Replacing the long-range repulsion in a nine-dot piece of the triangular lattice by a short-range lower bound

The dots, with one orbital each, lie on a triangular grid:

   1   2   3   4
 5       6       7
   8   9

The 10 nearest-neighbour bonds are 1–2–3–4, 8–9, 1–5, 2–6, 3–6, 4–7, 5–8 and 6–9. The Hamiltonian is H = −t Σ hᵢⱼ + U Σ nᵢ↑nᵢ↓ + Σ Vᵢⱼnᵢnⱼ, where hᵢⱼ = Σσ (c†ᵢσ cⱼσ + h.c.) hops along a bond. Here t = 1 and U = 20, so energies are in units of t. The last sum has each pair of dots once. At r spacings apart, Vᵢⱼ is 4/r rounded to 0.01.

E₀ is the lowest energy of this finite extended Hubbard model with five electrons. How much of the repulsion can a short-range model keep, while staying below it as an operator?

Bounds are rounded outwards (lower ones down, upper ones up), and the uniform repulsion W is rounded down. Errors come from the printed numbers.

Up to one-body terms the repulsion is ½Σᵢⱼ Vᵢⱼnᵢnⱼ, with Vᵢᵢ = U. Some of its rows are:
dot 1: 20.00, 4.00, 2.00, 1.33, 4.00, 2.31, 1.11, 2.31, 2.00
dot 2: 4.00, 20.00, 4.00, 2.00, 2.31, 4.00, 1.51, 2.00, 2.31
dot 3: 2.00, 4.00, 20.00, 4.00, 1.51, 4.00, 2.31, 1.51, 2.00
dot 4: 1.33, 2.00, 4.00, 20.00, 1.11, 2.31, 4.00, 1.15, 1.51
dot 5: 4.00, 2.31, 1.51, 1.11, 20.00, 2.00, 1.00, 4.00, 2.31
dot 6: 2.31, 4.00, 4.00, 2.31, 2.00, 20.00, 2.00, 2.31, 4.00
dot 7: 1.11, 1.51, 2.31, 4.00, 1.00, 2.00, 20.00, 1.11, 1.51
dot 8: 2.31, 2.00, 1.51, 1.15, 4.00, 2.31, 1.11, 20.00, 4.00

Put xᵢ = nᵢ − ρᵢ, with ρ = (0.58, 0.42, 0.47, 0.57, 0.58, 0.33, 0.94, 0.55, 0.56) rounded from the density of H's numerical ground state, so that Σxᵢ = 0; all eigenvalues below are on such neutral vectors. If V − W is positive semidefinite on them, dropping ½x·(V − W)x can only lower the energy. This is Onsager's argument, and it leaves the repulsion W and a one-body potential. The simpler model's ground state, tried in the full H, also gives an upper bound. A uniform on-site W can be as large as V's least eigenvalue, 14.617, whose charge pattern is (0.43, −0.44, 0.07, −0.05, −0.41, 0.38, 0.01, 0.40, −0.38). With W = 14.61, the dropped term's mean in H's numerical ground state is spread over V's eigenvectors as follows.

eigenvalue v | ⟨x²⟩ along it | ½(v − 14.61)⟨x²⟩
14.617 | 0.5488 | 0.002
14.772 | 0.4138 | 0.034
15.676 | 0.2871 | 0.153
15.693 | 0.2784 | 0.151
16.867 | 0.1652 | 0.186
19.530 | 0.1310 | 0.322
20.104 | 0.1310 | 0.360
23.442 | 0.0673 | 0.297

A small semidefinite program then chooses, for each of three ranges, a W that is positive semidefinite on neutral vectors and makes that mean nearly least, and V − W ⪰ 0 is checked exactly after rounding. The table has each entry where some W isn't 0.

dot or pair | V | W on-site | W up to one bond | W up to two bonds
1 | 20.00 | 14.63 | 17.48 | 17.99
2 | 20.00 | 14.45 | 16.62 | 17.38
3 | 20.00 | 14.58 | 16.85 | 18.32
4 | 20.00 | 15.23 | 18.72 | 19.08
5 | 20.00 | 14.70 | 16.49 | 18.56
6 | 20.00 | 14.52 | 16.21 | 17.21
7 | 20.00 | 14.71 | 17.46 | 18.47
8 | 20.00 | 14.58 | 16.96 | 18.53
9 | 20.00 | 14.79 | 17.49 | 17.84
1–2 | 4.00 | 0 | 1.45 | 1.71
1–5 | 4.00 | 0 | 1.25 | 2.31
2–3 | 4.00 | 0 | 1.17 | 1.93
2–6 | 4.00 | 0 | 0.76 | 1.44
3–4 | 4.00 | 0 | 1.88 | 2.73
3–6 | 4.00 | 0 | 0.90 | 1.82
4–7 | 4.00 | 0 | 2.56 | 3.01
5–8 | 4.00 | 0 | 1.02 | 2.59
6–9 | 4.00 | 0 | 1.25 | 1.58
8–9 | 4.00 | 0 | 1.52 | 2.21
1–3 | 2.00 | 0 | 0 | 0.26
1–6 | 2.31 | 0 | 0 | 0.11
1–8 | 2.31 | 0 | 0 | 0.64
2–4 | 2.00 | 0 | 0 | 0.33
2–5 | 2.31 | 0 | 0 | 0.31
2–9 | 2.31 | 0 | 0 | −0.03
3–7 | 2.31 | 0 | 0 | 1.01
3–9 | 2.00 | 0 | 0 | 0.13
4–6 | 2.31 | 0 | 0 | 0.48
5–9 | 2.31 | 0 | 0 | 0.56
6–8 | 2.31 | 0 | 0 | 0.25

Each interacting model's energy is certified by Cholesky factorization in every spin sector, in about 1.1 s. The best determinant found, with Sᶻ = 3/2, gives 15.612, which is 0.463 above the last row's upper bound. Errors are measured from that bound, as shares of this correlation energy.

W | largest eigenvalue of V − W | dropped term's mean in H's state | Σ⟨nᵢ↑nᵢ↓⟩ in the simpler model | E₀ ≥ | E₀ ≤ | lower bound's error
none (Hartree) | 23.44 | 16.280 | 0.94 | −10.345 | 35.012 | 5506%
uniform on-site | 8.83 | 1.505 | 0.03 | 13.339 | 15.603 | 391%
on-site | 8.65 | 1.426 | 0.03 | 13.428 | 15.589 | 372%
up to one bond | 3.84 | 0.328 | 0.02 | 14.794 | 15.183 | 77%
up to two bonds | 0.93 | 0.063 | 0.02 | 15.083 | 15.151 | 14%
all of V | 0.00 | 0.000 | 0.02 | 15.148 | 15.149 | –

Cutting V off in the fluctuations x, while keeping the one-body potential, isn't safe. Taking U alone or U and the bonds' Vᵢⱼ as W leaves least eigenvalues of −5.38 and −5.48 in V − W, and gives energies of about 18.733 and 14.679, the first of which is above E₀. The uniform model's lowest state is a doublet, while the full model's is a quartet.